Stability against breakup of charges (−1, −1, +2, +1) of masses (10, 10, 1, 1) in a plane

Four point charges move in a continuous plane, with H = Σ pᵢ²/2mᵢ + Σᵢ<ⱼ qᵢqⱼ/rᵢⱼ and ħ = 1. Particles 1 to 4 have charges −1, −1, +2, +1 and masses 10, 10, 1, 1. E is the bottom of the spectrum, at zero total momentum, with identical particles symmetric in space. Labels such as 13 name groups of particles. Is there a bound state, and by how much?

All bounds are rounded outwards (lower ones down, upper ones up). Percentages come from the printed numbers and, except the first trial function's, are rounded down.

By the HVZ theorem the continuum starts at the lowest breakup into two fragments. A trial energy proves binding only against lower bounds on those. A fragment with no attraction counts as 0, and a pair with attraction −g/r and ν = 1/mᵢ + 1/mⱼ has −2g²/ν. Triples are bounded below by a verified local energy (Barta) or by their pairs. Upper bounds come from Gaussians or from their own breakups. Rounded outwards:
13, 23: g = 2, ν = 1.1, energy [−7.2728, −7.2727]
14, 24: g = 1, ν = 1.1, energy [−1.8182, −1.8181]
123: [−12.3899, −12.3273], at least 69% below its pair 13
124: [−2.2270, −2.2099], at least 21% below its pair 14
134, 234: [−7.2852, −7.2727], not shown to be below its pair 13

The breakups, up to symmetry, are:
fragments | their charges | energy
123 + 4 | 0, +1 | [−12.3899, −12.3273]
13 + 24 | +1, 0 | [−9.0910, −9.0908]
134 + 2 | +2, −1 | [−7.2852, −7.2727]
124 + 3 | −1, +2 | [−2.2270, −2.2099]
12 + 34 | −2, +3 | 0
The lowest is 123 + 4.

A first trial function is exp(−Σ aᵢⱼrᵢⱼ²), with a₁₃ = a₂₃ = 3.5, a₁₄ = a₂₄ = 0.0087 and the rest zero. Its kinetic energy is Σaν ≈ (2 × 3.5 × 1.1 + 2 × 0.0087 × 1.1) ≈ 7.72. Each ⟨1/r⟩ is √(2π/Ω), where Ω is the pair's resistance in a network of conductances aᵢⱼ: Ω₁₂ = 0.5700, Ω₁₃ = Ω₂₃ = 0.2854, Ω₁₄ = Ω₂₄ = 57.61, Ω₃₄ = 57.61. The potential energy is 3.320 − 4 × 4.692 − 2 × 0.3302 + 2 × 0.3302 ≈ −15.45. The total, about −7.73, is 38% short of −12.3899.

Sums of such Gaussians, symmetrized and with every aᵢⱼ locally optimized as a random search adds terms, under a growing cap on their widths, give in ball arithmetic the upper bounds U. Margins are relative, and rounded down.
Gaussians | U | margin below −12.3899 | below −12.3273 (no proof) | seconds
1 | −9.93 | −19.9% | −19.5% | 0.06
3 | −11.82 | −4.60% | −4.12% | 0.2
8 | −12.29 | −0.807% | −0.303% | 0.6
20 | −12.3240 | −0.532% | −0.0268% | 1.3
60 | −12.3400 | −0.403% | 0.103% | 2.8
200 | −12.3423 | −0.385% | 0.121% | 10

The best U is 0.015 below the fragments' own upper bound, but two upper bounds prove nothing. Binding stays unproved until 123 + 4 can be shown to lie above −12.3423. A separate splitting of H into triples gives E ≥ −13.691, so the binding energy is at most 1.37.

In the last trial state (⟨1/r⟩ is rounded so as to raise the energy, and ⟨r⟩ is uncertified):
pairs | qᵢqⱼ | ⟨1/r⟩ | ⟨r⟩ | ⟨r⟩ of the pair alone
12 | +1 | 4.6320 | 0.300 | –
13, 23 | −2 | 7.2827 | 0.264 | 0.275
14, 24 | −1 | 0.76361 | 3.63 | 0.550
34 | +2 | 0.67093 | 3.64 | –